Counting the bound states of a well between two plateaus

(a) A particle on the line has H = −d²/dx² + V with V = −2 tanh⁴x + 4 tanh²x − (1/4) tanh x (ħ²/2m = 1). How many levels E₀ < E₁ < … lie below the continuum? Also enclose the highest of them.
(b) As in (a), with V = −2 tanh⁴x + 4 tanh²x − (1/2) tanh x.

Bounds are rounded outwards (lower ones down, upper ones up). Gaps and percentages come from the rounded numbers as printed.

(a) Put t = tanh x ∈ (−1, 1), so that t′ = 1 − t² and V = −2t⁴ + 4t² − t/4, which tends to 9/4 on the left and 7/4 on the right. The continuum starts at 7/4, which is also the min–max value of any level that doesn't exist.

The Rosen–Morse potential V₀ = 2t² has levels eₙ = 2 − (1 − n)² while 1 − n > 0, and a continuum from 2. Since
  V − V₀ + 1/4 = −2t⁴ + 2t² − t/4 + 1/4 = (1 − t)[2t²(t + 1) + 1/4] ≥ 0
min–max gives E₁ ≥ 2 − 1/4 = 7/4. So there is at most one level.

Take ψ = φ = e^(x/6) sech x, so that ψ′/φ = 1/6 − t. Averaging over the normalized φ², (n + 2)⟨tⁿ⁺¹⟩ = n⟨tⁿ⁻¹⟩ + (1/3)⟨tⁿ⟩, so ⟨t⟩ = 1/6, ⟨t²⟩ = 19/54 and ⟨t⁴⟩ = 425/1944. Then
  kinetic = ⟨t² − t/3 + 1/36⟩ = 19/54 − 1/18 + 1/36 = 35/108
  potential = ⟨−2t⁴ + 4t² − t/4⟩ = −425/972 + 38/27 − 1/24 = 1805/1944
and E₀ ≤ 35/108 + 1805/1944 = 2435/1944 < 1.253. That is below 7/4, so the count is exactly one.

For real W(x), integrating ‖ψ′ + Wψ‖² by parts gives H = A†A + U, with A = d/dx + W and U = V + W′ − W². As A†A ≥ 0, E₀ ≥ inf U, and a number lies under U if the difference can be written with no negative term. With W = bt³ + at, U = −b²t⁶ − (2ab + 3b + 2)t⁴ + (−a² − a + 3b + 4)t² − t/4 + a, and inf U is largest near a = 1.18 and b = −0.386. For W = 6t/5 − 2t³/5,
  W′ = 6t⁴/5 − 12t²/5 + 6/5 and W² = 4t⁶/25 − 24t⁴/25 + 36t²/25
  U = −4t⁶/25 + 4t⁴/25 + 4t²/25 − t/4 + 6/5
  U − 11/10 = −4t⁶/25 + 4t⁴/25 + 4t²/25 − t/4 + 1/10 = (5/32)(t − 4/5)² + (4/25)t⁴(t + 1)(1 − t) + 3t²/800 ≥ 0
so E₀ ≥ 11/10 = 1.1.

So 1.100 ≤ E₀ ≤ 1.253, a gap of 30% of its binding energy (0.503). Numerically (uncertified) E₀ ≈ 1.2466. On the same scale the lower bound misses it by 29%, and the upper by 1.3%.

(b) Put t = tanh x ∈ (−1, 1), so that t′ = 1 − t² and V = −2t⁴ + 4t² − t/2, which tends to 5/2 on the left and 3/2 on the right. The continuum starts at 3/2, which is also the min–max value of any level that doesn't exist.

The Rosen–Morse potential V₀ = 2t² has levels eₙ = 2 − (1 − n)² while 1 − n > 0, and a continuum from 2. Since
  V − V₀ + 1/2 = −2t⁴ + 2t² − t/2 + 1/2 = (1 − t)[2t²(t + 1) + 1/2] ≥ 0
min–max gives E₁ ≥ 2 − 1/2 = 3/2. So there is at most one level.

Take ψ = φ = e^(x/4) sech x, so that ψ′/φ = 1/4 − t. Averaging over the normalized φ², (n + 2)⟨tⁿ⁺¹⟩ = n⟨tⁿ⁻¹⟩ + (1/2)⟨tⁿ⟩, so ⟨t⟩ = 1/4, ⟨t²⟩ = 3/8 and ⟨t⁴⟩ = 31/128. Then
  kinetic = ⟨t² − t/2 + 1/16⟩ = 3/8 − 1/8 + 1/16 = 5/16
  potential = ⟨−2t⁴ + 4t² − t/2⟩ = −31/64 + 3/2 − 1/8 = 57/64
and E₀ ≤ 5/16 + 57/64 = 77/64 < 1.2032. That is below 3/2, so the count is exactly one.

With W = bt³ + at, U = −b²t⁶ − (2ab + 3b + 2)t⁴ + (−a² − a + 3b + 4)t² − t/2 + a, and inf U is largest near a = 1.09 and b = −0.372. For W = 11t/10 − 2t³/5,
  W′ = 6t⁴/5 − 23t²/10 + 11/10 and W² = 4t⁶/25 − 22t⁴/25 + 121t²/100
  U = −4t⁶/25 + 2t⁴/25 + 49t²/100 − t/2 + 11/10
  U − 39/40 = −4t⁶/25 + 2t⁴/25 + 49t²/100 − t/2 + 1/8 = (t − 1/2)²[(1 − t)[(9/100)(t + 2)² + t²(4t/25 + 23/100)] + 7/50] ≥ 0
so E₀ ≥ 39/40 = 0.975.

So 0.9750 ≤ E₀ ≤ 1.2032, a gap of 75% of its binding energy (0.303). Numerically (uncertified) E₀ ≈ 1.19717. On the same scale the lower bound misses it by 73%, and the upper by 2.0%.